Sums of squares for a spin-½ chain of period two with XZX, ZXZ and YY terms

Each cell n ∈ ℤ has two spins ½, with Pauli matrices (Xₙ, Yₙ, Zₙ) and (X′ₙ, Y′ₙ, Z′ₙ), and

H = Σₙ [−X′ₙZₙ₊₁X′ₙ₊₁ − 0.5 Z′ₙXₙ₊₁Z′ₙ₊₁ + 2 YₙY′ₙ].

Bound the ground-state energy per cell, e, by writing H as a constant plus squares.

Bounds are rounded outwards (lower ones down, upper ones up), but values after ≈ are rounded to the nearest. Gaps come from the printed numbers.

Term by term, e ≥ −3.5. Anticommuting terms do better: (−X′₁Z₂X′₂ − 0.5Z′₁X₂Z′₂ + 2Y₁Y′₁)² = 5.25, so e ≥ −√5.25 ≥ −2.292.

A square A†A has a nonnegative mean, and a Pauli string's lies in [−1, 1]. Write ≃ for equality once summed over translates.
A = 9 + 8Y₁Y′₁ − 4X′₁Z₂X′₂ − 2Z′₁X₂Z′₂ has A†A = 165 + 144Y₁Y′₁ − 72X′₁Z₂X′₂ − 36Z′₁X₂Z′₂.
The summand of H is then ≃ (1/72) A†A − 55/24, so e ≥ −55/24 ≈ −2.2917. That does no better than the anticommuting sets.

Matrix-product states of bond dimension χ give e ≤ −2.278 (χ = 2), −2.28885 (χ = 4) and −2.289648 (χ = 8 to 32). The best product state found has −2.000000, which puts the correlation energy at about 0.289648. Gaps to −2.289648 below are fractions of that.

A semidefinite program finds the best squares built from all strings, of limited length, in a window of sites (ordered 1, 1′, 2, …), with leftover terms of H bounded by their size:

most factors | most sites spanned | window | strings | e ≥ | gap | time
1 | 1 | 4 | 13 | −3.5 | 418% | 0.02 s
1 | 1 | 12 | 37 | −3.5 | 418% | 0.02 s
2 | 2 | 4 | 40 | −2.418 | 44% | 0.03 s
2 | 2 | 10 | 112 | −2.418 | 44% | 0.04 s
2 | 3 | 6 | 100 | −2.328 | 13% | 0.04 s
3 | 3 | 4 | 112 | −2.2913 | 0.57% | 0.04 s
3 | 3 | 6 | 208 | −2.2913 | 0.57% | 0.1 s
2 | 3 | 10 | 184 | −2.328 | 13% | 0.06 s
3 | 3 | 8 | 304 | −2.29091 | 0.44% | 0.2 s
3 | 3 | 12 | 496 | −2.2909 | 0.43% | 0.4 s
3 | 4 | 6 | 397 | −2.2913 | 0.57% | 0.2 s
4 | 4 | 6 | 640 | −2.2913 | 0.57% | 0.5 s
4 | 4 | 8 | 1024 | −2.289690 | 0.015% | 2 s

So −2.289690 ≤ e ≤ −2.289648. The lower bound comes from the row (4, 4, 8), by a separate certificate that is not printed.

uncertified mean | best row's optimum | trial state
X′ₙZₙ₊₁X′ₙ₊₁ | 0.432 | 0.432
Z′ₙXₙ₊₁Z′ₙ₊₁ | 0.211 | 0.211
YₙY′ₙ | −0.876 | −0.876